The first electron miniband of a CdZnSe/ZnSe superlattice with five layers in 11 nm

At zero in-plane momentum, an electron's envelope u(z) has H = −(d/dz) p (d/dz) + V, with p = (38.1/m) meV nm² for a relative mass m. These model layers repeat without end:

layer | material | d (nm) | V (meV) | m
1 | ZnSe | 2 | 250 | 0.16
2 | Cd0.3Zn0.7Se | 3 | 0 | 0.14
3 | ZnSe | 2 | 250 | 0.16
4 | Cd0.3Zn0.7Se | 2.5 | 0 | 0.14
5 | Cd0.15Zn0.85Se | 1.5 | 120 | 0.15

Enclose miniband 1 for all Bloch vectors, in meV.

All bounds are rounded outwards (lower ones down, upper ones up). Widths, gaps and percentages come from the printed bounds.

A free (Neumann) cut lets u jump, so it can only lower the levels. A hard (Dirichlet) one forces u = 0, and can only raise them. Neither leaves any dependence on the Bloch vector. Cutting all five interfaces leaves boxes with levels V + p(jπ/d)², from j = 0 if free and j = 1 if hard. Here p ≈ 238.1, 272.143, 238.1, 272.143, 254.0 and pπ²/d² ≈ 587.5, 298.4, 587.5, 429.8, 1114. Rounded outwards, the free levels start 0, 0 and the hard ones 299, 430.

Cutting through the middles of layers 1 and 3 leaves two wells.

between layers | lowest free levels ≥ | lowest hard levels ≤
1 and 3 | 74.4, 270.1 | 120.3
3 and 1 | 82.0 | 110.9, 376.9

Sorted, these put miniband 1 in [74.4, 110.9] and miniband 2 above 82.0, which doesn't separate them.

Each level is certified by a count. A layer's solution with end values u and w gives ⟨H − E⟩ = a(u² + w²) − 2buw, where q = √(|E − V|/p), a = pq cot qd and b = pq/sin qd (hyperbolic if E < V). Adding these forms gives an exact Schur complement, a cyclic matrix in which neighbouring interfaces couple by −b (the last by +b if u is antiperiodic). So the levels below E number Σ ⌊qd/π⌋, over layers with E > V, plus that matrix's negative pivots (Wittrick–Williams).

By Floquet theory the bottom of miniband 1 is the first periodic level. At E = 79, with p and q unrounded in the later columns:

layer | E − V | q | qd | a | b
1 | −171 | 0.8474 | 1.695 | 215.87 | 76.70
2 | 79 | 0.5388 | 1.616 | −6.68 | 146.78
3 | −171 | 0.8474 | 1.695 | 215.87 | 76.70
4 | 79 | 0.5388 | 1.347 | 33.38 | 150.38
5 | −41 | 0.4018 | 0.603 | 189.35 | 159.50

From the interface before layer 1, the diagonal is 405.22, 209.19, 209.19, 249.25, 222.73 and the corner entry −159.50. These rounded entries have pivots 405, 195, 98.5, 190, 0.92, of the same signs as the exact ones, so the count is 0 + 0 = 0 and the bottom is above 79.

The top of miniband 1 is the first antiperiodic level. At E = 88.9:

layer | E − V | q | qd | a | b
1 | −161.1 | 0.8225 | 1.645 | 211.019 | 78.530
2 | 88.9 | 0.5715 | 1.715 | −22.530 | 157.166
3 | −161.1 | 0.8225 | 1.645 | 211.019 | 78.530
4 | 88.9 | 0.5715 | 1.429 | 22.225 | 157.122
5 | −31.1 | 0.3499 | 0.525 | 184.605 | 161.801

From the interface before layer 1, the diagonal is 395.624, 188.489, 188.489, 233.244, 206.830 and the corner entry 161.801. These rounded entries have pivots 396, 173, 45.6, 98.1, −0.44, of the same signs as the exact ones, so the count is 0 + 1 = 1 and the top is below 88.9.

Bisecting on the same count gives the levels for each choice of cut:

cut at | bottom ≥ | top ≤ | excess over the last row's width | time
every interface | 0 | 299 | 2957% | –
every barrier | 74.4 | 110.9 | 273% | 0.1 s
middle of layer 1 only | 77.4 | 89.7 | 26% | 70 ms on average
middle of layer 2 only | 78.5 | 94.4 | 63% | –
middle of layer 3 only | 79.0 | 98.3 | 97% | –
middle of layer 4 only | 77.2 | 93.0 | 62% | –
middle of layer 5 only | 65.8 | 90.8 | 156% | –
no cut | 79.09 | 88.87 | – | 58 ms

The free cut in layer 1 loses about 1.7 at the bottom. Adding γu² just after it and subtracting γu² just before it changes nothing in the uncut crystal, but makes the bound 78.65 at γ = 31, 79.09 at γ = 62 and 76.71 at γ = 120 meV nm. These γ are chosen from the uncut crystal's edge state, as about half, once and twice its p(du/dz)/u ≈ 62.3 there.

With no cut, the bottom is also at most 79.10 and the top at least 88.86, so the width lies in [9.76, 9.78]. Miniband 2 starts in [98.41, 98.42], so the gap above lies in [9.54, 9.56].